A parabolic quantum dot with Rashba coupling

An electron in the continuum plane has H = ½π² + ½r² + 0.25(σ_xπ_y − σ_yπ_x), with π = p, Pauli matrices σ and ħ = m = e = 1. Enclose E, the second level with J = L_z + σ_z/2 = 3/2.

Bounds, including intermediate ones, are rounded outwards (lower ones down, upper ones up). Relative gaps and percentages come from the printed numbers.

With n₊ and n₋ circular quanta, L_z = n₊ − n₋ and the energy is 1 + n₊ + n₋. The coupling raises n₊ while turning ↑ to ↓, with the squared element 0.0625(n₊ + 1), and raises n₋ while turning ↓ to ↑, with 0.0625(n₋ + 1). The sector is a chain with energies aᵢ and bonds bᵢ from i to i + 1:
i | n₊, n₋, spin | aᵢ | bᵢ²
0 | 1, 0, ↑ | 2 | 0.125
1 | 2, 0, ↓ | 3 | 0.0625
2 | 2, 1, ↑ | 4 | 0.1875
3 | 3, 1, ↓ | 5 | 0.125
4 | 3, 2, ↑ | 6 | 0.25
5 | 4, 2, ↓ | 7 | 0.1875
6 | 4, 3, ↑ | 8 | 0.3125
7 | 5, 3, ↓ | 9 | 0.25

Cutting the chain gives upper bounds. For lower bounds, Cauchy–Schwarz trades each bond b of the tail for shifts −w and −b²/w of its two sites. If the tail then stays above ε, there are at most as many levels below ε as negative pivots dᵢ = aᵢ − ε − bᵢ²/dᵢ₊₁.

Keep 3 sites, with w alternating between 0.099 and 0.044 from b₂ on. Site 3 becomes 5 − 0.044 − 0.1875/0.099 ≥ 3.0620, and site 4 becomes 6 − 0.099 − 0.125/0.044 ≥ 3.0600. Every two sites these rise by 1.4 and 0.58. At ε = 3.0463:
  d₂ = 0.9537 − 0.099 ≈ 0.8547
  d₁ = −0.0463 − 0.0625/0.8547 ≈ −0.119425
  d₀ = −1.0463 + 0.125/0.119425 ≈ 0.00038
With one negative pivot, E ≥ 3.0463. The plain cut at ε = 3.0528 has
  d₂ = 0.9472
  d₁ = −0.0528 − 0.0625/0.9472 ≈ −0.118784
  d₀ = −1.0528 + 0.125/0.118784 ≈ −0.00047
With two negative pivots, E ≤ 3.0528.

Keep 6 sites, with w alternating between 0.039 and 0.053 from b₅ on. Site 6 becomes 8 − 0.053 − 0.1875/0.039 ≥ 3.139307692, and site 7 becomes 9 − 0.039 − 0.3125/0.053 ≥ 3.064773584. Every two sites these rise by 0.40 and 0.82. At ε = 3.046396872:
  d₅ = 3.953603128 − 0.039 ≈ 3.91460313
  d₄ = 2.953603128 − 0.25/3.91460313 ≈ 2.889739694
  d₃ = 1.953603128 − 0.125/2.889739694 ≈ 1.9103466367
  d₂ = 0.953603128 − 0.1875/1.9103466367 ≈ 0.85545340145
  d₁ = −0.046396872 − 0.0625/0.85545340145 ≈ −0.119457543562
  d₀ = −1.046396872 + 0.125/0.119457543562 ≈ 0.00000000067
With one negative pivot, E ≥ 3.046396872. The plain cut at ε = 3.046396907 has
  d₅ = 3.953603093
  d₄ = 2.953603093 − 0.25/3.953603 ≈ 2.8903696
  d₃ = 1.953603093 − 0.125/2.8903696 ≈ 1.91035603
  d₂ = 0.953603093 − 0.1875/1.91035603 ≈ 0.855453849
  d₁ = −0.046396907 − 0.0625/0.855453849 ≈ −0.11945754034
  d₀ = −1.046396907 + 0.125/0.11945754034 ≈ −0.0000000061
With two negative pivots, E ≤ 3.046396907.

In exact arithmetic, with gaps relative to the oscillator energy 1:
sites | first w | lower | upper | relative gap | seconds
2 | 0.074 | 3.045 | 3.113 | 0.068 | 0.04
3 | 0.099 | 3.0463 | 3.0528 | 0.0065 | 0.04
4 | 0.044 | 3.04639 | 3.04656 | 1.7e-4 | 0.04
5 | 0.064 | 3.0463968 | 3.0464003 | 3.5e-6 | 0.05
6 | 0.039 | 3.046396872 | 3.046396907 | 3.5e-8 | 0.04

The eigenstate's weights on sites 0 to 5 are about 0.0948, 0.8306, 0.0709, 0.0036, 5.5e-5 and 8.9e-7 (uncertified). They give ⟨σ_z⟩ ≈ −0.668. Second-order perturbation theory from site 1 gives 3 + 0.125/1 − 0.0625/1 ≈ 3.0625, which is above the best upper bound by 1.6% of 1.

The lowest level at six values of J:
J | without the coupling | lower | upper
3/2 | 2 | 1.88477 | 1.88478
1/2 | 1 | 0.93930 | 0.93931
−1/2 | 1 | 0.93930 | 0.93931
−3/2 | 2 | 1.88477 | 1.88478
−5/2 | 3 | 2.83483 | 2.83484
−7/2 | 4 | 3.78848 | 3.78849